Error bounds on the double occupancy of H in phosphine

Phosphine, PH₃, has three equal bonds from P, spaced evenly about the z axis at the polar angle ∠HPz, one of them in the yz plane. It has P–H = 1.43 Å and ∠HPz = 57°. Ĥ is the Coulomb Hamiltonian of 8 electrons (10 more are frozen) in 7 orbitals: 4a₁² 2e⁴ 5a₁² of Hartree–Fock (RHF) in cc-pVDZ, and the 3 virtual combinations closest to the STO-3G space. Its rounded integrals define a finite-basis problem, not the continuum one. Energies are in mEh, with totals counted from E(RHF) = −342.470 Eh. The Fock levels are 4a₁ −853 (63% on P), 2e −515 (59% on H), 5a₁ −387 (86% on P), 3e 392 (59% on P) and 6a₁ 528 (51% on P). Percentages are uncertified weights of orbitals on sets of like atoms and, below, of vectors in excitations i → a of the RHF determinant (only the largest are listed).

ψ is the lowest of 260 ¹A′ states (in Cs), and A is the double occupancy of H, n↑n↓ in its atomic 1s orbital, averaged over the 3 such atoms. Operators are projected on these states. Atomic orbitals are the valence STO-3G functions, projected on the active orbitals and Löwdin-orthogonalized. Enclose ⟨A⟩ in ψ from the means E, a and standard deviations σ, Δ of Ĥ, A in trial states φ: the normalized Møller–Plesset wavefunctions through a given order. A sharp floor under the second level may be used. Bounds are rounded outwards. Widths are taken from the printed bounds; other table entries, intermediate steps and diagnostics use unrounded values.

As an exception, ratios quoted in the text come from the printed numbers. Bounds on sin θ and the margin after ± are rounded up, and the worst-case cos θ down.

On the ¹A′ states, verified factorizations give A₋ = 0 ≤ A ≤ A₊ = 1. The determinant's Δ² = 0.267² is 47% 2e → 3e, 18% 4a₁ → 6a₁ and 6.5% 5a₁ → 6a₁, and its σ² = 250² is 31% 2e² → 3e², 17% 4a₁ 2e → 3e 6a₁ and 8.5% 2e 5a₁ → 3e 6a₁. The second ¹A′ level (88% 5a₁ → 3e), rounded down, is β = 426. A verified Cholesky factorization of Ĥ − β plus a rank-one term proves that only ψ lies below it (this step needs the whole matrix, and is not timed below).

Write ψ = φ cos θ + χ sin θ, with χ ⊥ φ. Any admixture of levels above β adds to the spread of φ's energy, so (Temple, Eckart) tan θ ≤ σ/(β − E), which for order 1 is 88.55/(426 + 41.2): at worst, sin θ = 0.1863 and cos θ = 0.9824. If B ⪰ 0 has mean b in φ, Cauchy–Schwarz gives ⟨B⟩ ≥ ⟨ψ|B|φ⟩²/b ≥ (b cos θ − Δ sin θ)²/b for a positive bracket (Weinhold). Here a = 0.280 and Δ = 0.2524. For B = A the bracket is 0.280×0.9824 − 0.2524×0.1863 = 0.228, so ⟨A⟩ ≥ 0.228²/0.280 ≈ 0.18. For B = 1 − A the bracket is 0.720×0.9824 − 0.2524×0.1863 = 0.660, so ⟨A⟩ ≤ 1 − 0.660²/0.720 ≈ 0.40. Without Δ, the bound a ± (A₊ − A₋) sin θ = 0.280 ± 0.187 is 1.7 times as wide.

The same steps for each trial state, with the milliseconds taken to find it, give:
φ | dimension | ms | E | σ | a | Δ | sin θ ≤ | lower | upper
RHF | 1 | <0.1 | 0.0 | 250 | 0.311 | 0.267 | 0.507 | 0.05 | 0.70
order 1 | 51 | <0.1 | −41.2 | 88.6 | 0.280 | 0.252 | 0.187 | 0.18 | 0.40
order 2 | 222 | 0.1 | −46.3 | 37.0 | 0.267 | 0.248 | 0.0781 | 0.228 | 0.310
order 3 | 260 | 0.2 | −47.2 | 16.2 | 0.263 | 0.247 | 0.0342 | 0.245 | 0.281
order 4 | 260 | 0.2 | −47.3 | 7.13 | 0.261 | 0.247 | 0.0151 | 0.253 | 0.269
order 6 | 260 | 0.3 | −47.4 | 1.37 | 0.2598 | 0.247 | 0.00290 | 0.2583 | 0.2613
order 8 | 260 | 0.3 | −47.4 | 0.260 | 0.25967 | 0.247 | 0.000550 | 0.25940 | 0.25995

The RHF value, 0.310622, is first excluded by order 2, and order 8 proves that correlation in this space lowers ⟨A⟩ by 0.05067 to 0.05123. The width at order 8 is 1.1% of 0.0509, the distance from RHF's 0.3106 to the uncertified true 0.2597.

Diagonalization (uncertified) gives E₀ = −47.36 and ⟨A⟩ = 0.259653, and locates the slack. For some of the trial states, the table compares the bound on sin θ that an exact E₀ would allow with the true value, and then shows what the error χ is made of and how much it changes ⟨A⟩:
φ | E − E₀ | Eckart's √((E − E₀)/(β − E₀)) | true sin θ | χ | unsigned cosine of χ and (A − a)φ | linear term, sin 2θ ⟨χ, Aφ⟩ | ⟨A⟩ − a
order 1 | 6.2 | 0.12 | 0.072 | 87% doubles | 0.55 | −0.020 | −0.020
order 2 | 1.0 | 0.047 | 0.029 | 75% doubles | 0.53 | −0.0076 | −0.0077
order 3 | 0.18 | 0.020 | 0.012 | 66% doubles | 0.48 | −0.0029 | −0.0029
order 4 | 0.033 | 0.0084 | 0.0052 | 59% doubles | 0.43 | −0.0011 | −0.0011
order 6 | 0.0012 | 0.0016 | 0.00097 | 53% doubles | 0.32 | −0.00016 | −0.00016

At order 2, the bound on sin θ is 2.7 times the truth: it allows for an error only 473 above E₀, while the root-mean-square excitation is 1270.

With order 8's sin θ ≤ 0.000550, other observables are bounded too:
observable | range | RHF | a | Δ | lower | upper
valence s population of P, the number of electrons in that atomic orbital | [0, 2] | 1.6038 | 1.6122 | 0.556 | 1.6115 | 1.6129
valence population of H, the number of electrons in its atomic orbital, averaged over the 3 such atoms | [0, 2] | 1.1147 | 1.11024 | 0.350 | 1.10984 | 1.11063

Varying P–H, with new orbitals, order 8 gives:
P–H | β − E | σ | sin θ ≤ | range | a | Δ | lower | upper
1.20 Å | 579 | 0.103 | 0.000178 | [0, 1] | 0.27176 | 0.253 | 0.27167 | 0.27186
1.43 Å | 473 | 0.260 | 0.000550 | [0, 1] | 0.25967 | 0.247 | 0.25940 | 0.25995
1.70 Å | 366 | 0.690 | 0.00189 | [0, 1] | 0.2408 | 0.237 | 0.2399 | 0.2418
1.90 Å | 298 | 1.27 | 0.00429 | [0, 1] | 0.2226 | 0.229 | 0.2206 | 0.2246
2.30 Å | 190 | 3.50 | 0.0184 | [0, 1] | 0.176 | 0.207 | 0.168 | 0.184

So ⟨A⟩ falls at each step from 1.20 Å to 2.30 Å.